A one-dimensional cluster ABC with contact forces

The real line holds one particle A of mass 9, one particle B of mass 5 and one particle C of mass 5. H = Σpᵢ²/2mᵢ + Σgᵢⱼδ(xᵢ − xⱼ) over three pairs (ħ = 1), where g(AB) = −1, g(AC) = −2 and g(BC) = −1. Is ABC stable, and where is the bottom E of its spectrum?

Decimal bounds, including those on the margin of stability, are rounded outwards (lower ones down, upper ones up). Percentages come from the printed bounds.

A pair of reduced mass μ has the cusp exp(−κ|x|), with κ = −μg: κ(AB) = 1 × 45/14 = 45/14, κ(AC) = 2 × 45/14 = 45/7 and κ(BC) = 1 × 5/2 = 5/2. So AB is bound at −½ × 45/14 × 1 = −45/28, AC is bound at −½ × 45/7 × 2 = −45/7 and BC is bound at −½ × 5/2 × 1 = −5/4.

Hall–Post: the internal kinetic energy is the sum of the pairs' relative ones with weights (mᵢ + mⱼ)/19, and each weight divides that pair's energy. That gives E ≥ −(45/28)/(14/19) − (45/7)/(14/19) − (5/4)/(10/19) = −2603/196 ≥ −13.2807.

Barta: E is at least the least Hψ/ψ of any positive ψ. The product ψ of the three cusps cancels every δ, and decays in each gap at the rate a = Σκ of the pairs spanning it. With vᵢ = −∂ᵢ ln ψ/mᵢ, the three orderings up to reflection have
ordering | a | v | Hψ/ψ = −Σ½mv² | probability
ABC | 135/14, 125/14 | −15/14, 1/7, 25/14 | −2025/392 − 5/98 − 3125/392 = −2585/196 | 4/17
ACB | 135/14, 40/7 | −15/14, 11/14, 8/7 | −2025/392 − 605/392 − 160/49 = −1955/196 | 25/68
BAC | 40/7, 125/14 | −8/7, −5/14, 25/14 | −160/49 − 225/392 − 3125/392 = −2315/196 | 27/68
The least value, in ABC, proves E ≥ −2585/196 ≥ −13.1888. The probabilities go as 1/Πa, and averaging gives E ≤ −5455/476 ≤ −11.4600.

The v need not be a gradient. Squaring ∂ᵢ + mᵢvᵢ proves E ≥ −max Σ½mv² whenever the separation speeds of two neighbours, before and after their exchange, add up to at least −2g: 2 for AB, 4 for AC and 2 for BC. The optimum rounds to this, with v reversed and negated in mirror images.
ordering | v | Σ½mv²
ABC | −1.01, 0.14, 1.66 | 11.52845
ACB | −1.14, 0.79, 1.27 | 11.4407
BAC | −1.17, −0.32, 1.75 | 11.5393
In BAC, for instance, BA has 0.85 + 1.15 = 2 with ABC and AC has 2.07 + 1.93 = 4 with BCA. Hence E ≥ −11.5393.

For an upper bound, let the rate in a gap depend freely on the two groups that it separates: a = 9.8 for A–BC, 6 for B–AC and 8.7 for C–AB.
ordering | probability | v | Σ½mv² | contacts Σga
ABC | 0.2449 | −49/45, 0.22, 1.74 | 13.03 | −9.8 − 8.7 = −18.5
ACB | 0.3551 | −49/45, 0.76, 1.2 | 10.38 | −19.6 − 6 = −25.6
BAC | 0.4000 | −1.2, −0.3, 1.74 | 11.57 | −6 − 17.4 = −23.4
The unrounded entries give E ≤ −11.4758, and sums of 3, 8 and 24 such functions give −11.4799, −11.4849 and −11.4856 (0.51 s).

Against E ≤ −11.4856, relative gaps are 16% for Hall–Post, 15% for Barta and 0.15% for the unrounded v, whose bound is −11.5029 (9 ms). Uncertified, the optimum's multipliers (and the trial state) give probability 0.401 (0.399) to BAC, 0.339 (0.351) to ACB and 0.260 (0.250) to ABC, while ⟨δ⟩ is 4.69 (4.74) for AB, 7.00 (6.97) for AC and 4.32 (4.28) for BC.

Thresholds are −45/7 for B + AC, −45/28 for C + AB and −5/4 for A + BC. So ABC is stable, by at least 5.0570 and at most 5.0744, against B + AC.